TM gap above band 6 of a hexagonal photonic crystal of round rods, with plane group p6mm

Light in the plane of an infinite crystal obeys −∇²E = (2πν)² εE, for the field perpendicular to the plane, where ν is 1 over the vacuum wavelength. The cell is spanned by two unit vectors 120° apart. With centres in fractional coordinates, ε = 6 in discs of radius 0.1 centred at (0.2, 0.4), (0.2, 0.8), (0.4, 0.2), (0.6, 0.8), (0.8, 0.2) and (0.8, 0.6); and ε = 1 elsewhere. Bound max ν₆(k) and min ν₇(k) over the Brillouin zone.

Bounds, including that on |k|, are rounded outwards (lower ones down, upper ones up). So are the percentages that bound gap/midgap, which come from the printed bounds on ν.

Wave vectors are listed in the reciprocal basis, so exp(2πi G·r) is periodic for integers G = (h, j), and |G|² = (4/3)[h² + hj + j²]. The discs fill f = 6×π×0.1²/(√3/2) ≈ 0.21766 of the cell. So ε has mean 2.088 and Fourier coefficients 5 × f F S, where F = 2J₁(x)/x at x = 2π|G| × radius, and S is the mean of exp(−2πi G·r) over the centres. These are the first few, with each entry calculated from unrounded values:

G | G² | x | F | S | coefficient
(1, 0) | 4/3 | 0.73 | 0.936 | −0.064 | −0.065
(1, 1) | 4 | 1.26 | 0.815 | −0.206 | −0.183
(2, 0) | 16/3 | 1.45 | 0.759 | −0.436 | −0.360
(2, 1) | 28/3 | 1.92 | 0.605 | 0.539 | 0.355
(3, 0) | 12 | 2.18 | 0.514 | −0.436 | −0.244
(2, 2) | 16 | 2.51 | 0.393 | 0.539 | 0.231
(3, 1) | 52/3 | 2.62 | 0.357 | −0.206 | −0.080

Write [g] for a function's matrix in the kept plane waves. Ritz's method, with [ε], gives upper bounds. By Cauchy–Schwarz, multiplication by a positive g is at least the operator that is [1/g]⁻¹ on those waves and 0 on the rest. Apply that to g = c − ε, with a constant c > 6. The omitted waves then decouple and see ε = c. So replacing [ε] by c − [1/g]⁻¹ gives lower bounds, so long as each omitted wave has |k + G|² ≥ cν².

Symmetry and time reversal leave 1/12 of the zone, a triangle with corners Γ = (0, 0), M = (1/2, 0) and K = (1/3, 1/3). There |k| ≤ 0.667, so c = (least omitted |G| − 0.667)²/1.22², rounded down, serves up to ν = 1.22. Where a coarse search puts the edges:

waves | next G² | c | ν₆ at K | ν₇ at Γ | time
13 | 16/3 | 1.81 | ≤ 1.039, no lower bound | ≤ 1.040, no lower bound | 4 ms
43 | 52/3 | 8.21 | [0.823, 0.901] | [0.931, 1.027] | 10 ms
121 | 48 | 26.3 | [0.8800, 0.8866] | [1.0067, 1.0145] | 32 ms
349 | 388/3 | 77 | [0.8846, 0.8859] | [1.0118, 1.0133] | 0.3 s

With 349 waves, the symmetry points and corners have:

k | vacuum ν² | ν₆ | ν₇
Γ | 0, 4/3 (×6) | [0.744, 0.746] | [1.011, 1.014]
M | 1/3 (×2), 1 (×2), 7/3 (×4) | [0.869, 0.871] | [1.145, 1.148]
K | 4/9 (×3), 16/9 (×3), 28/9 (×6) | [0.884, 0.886] | [1.112, 1.114]

The quadratic form is convex in k. So on a triangle, the top Ritz value in the centre's six lowest states is greatest at a corner, and bounds ν₆ from above. Five triangles give ν₆ ≤ 0.9008:

corners | its ν there
Γ, (1/4, 0), (1/6, 1/6) | 0.7552, 0.8352, 0.8545
(1/6, 1/6), (1/3, 1/12), (1/4, 1/4) | 0.8505, 0.8660, 0.8806
(1/4, 0), M, (1/6, 1/6) | 0.8365, 0.8926, 0.8524
(1/4, 1/4), (1/3, 1/12), K | 0.8777, 0.8711, 0.8959
(1/3, 1/12), M, K | 0.8700, 0.8759, 0.9008

For ν₇, take the lower-bound form, replace it by its tangent in k at the centre, and add a large penalty, of rank six, on its own six lowest states there. The least eigenvalue is then at most ν₇², and concave in k, so it's least at a corner. Five triangles give ν₇ ≥ 1.0032:

corners | its ν there
Γ, (1/8, 0), (1/12, 1/12) | 1.0032, 1.0255, 1.0289
(1/12, 1/12), (1/4, 0), (1/6, 1/6) | 1.0273, 1.0623, 1.0776
(1/8, 0), (1/4, 0), (1/12, 1/12) | 1.0258, 1.0629, 1.0289
(1/6, 1/6), M, K | 1.0674, 1.1283, 1.0885
(1/4, 0), M, (1/6, 1/6) | 1.0631, 1.1315, 1.0688

Now bisect the worst cell repeatedly, each half keeping its parent's bound if that is better.

triangles | max ν₆ ≤ | min ν₇ ≥ | gap/midgap ≥ | time
1 + 1 | 0.9258 | 0.9131 | not proved | 0.1 s
5 + 5 | 0.9008 | 1.0032 | 10.7% | 0.8 s
20 + 20 | 0.8860 | 1.0118 | 13.2% | 3.2 s
80 + 20 | 0.8859 | 1.0118 | 13.2% | 5.8 s

So 0.8859 < ν < 1.0118 has no TM mode. Conversely ν₆ ≥ 0.8846 at K and ν₇ ≤ 1.0133 at Γ, which encloses both edges and limits the ratio to 13.6%. Before rounding, the cutoff's uncertainty in those two levels makes up nearly all of the enclosures' combined width. Those two Ritz states hold 92% and 34% of their electric energy where ε = 6.

TE modes fill this gap: band 4 runs from below 0.865 at M to above 1.035 at K.

With 151 waves and other sizes:

radius | max ν₆ | min ν₇
0.085 | [0.942, 0.953] | [1.066, 1.074]
0.095 | [0.897, 0.907] | [1.027, 1.036]
0.105 | [0.860, 0.869] | [0.980, 0.991]
0.115 | [0.831, 0.838] | [0.930, 0.942]

Raising ε anywhere lowers every frequency, so 0.907 < ν < 0.98 stays free of TM modes even if each radius errs independently by up to 0.005.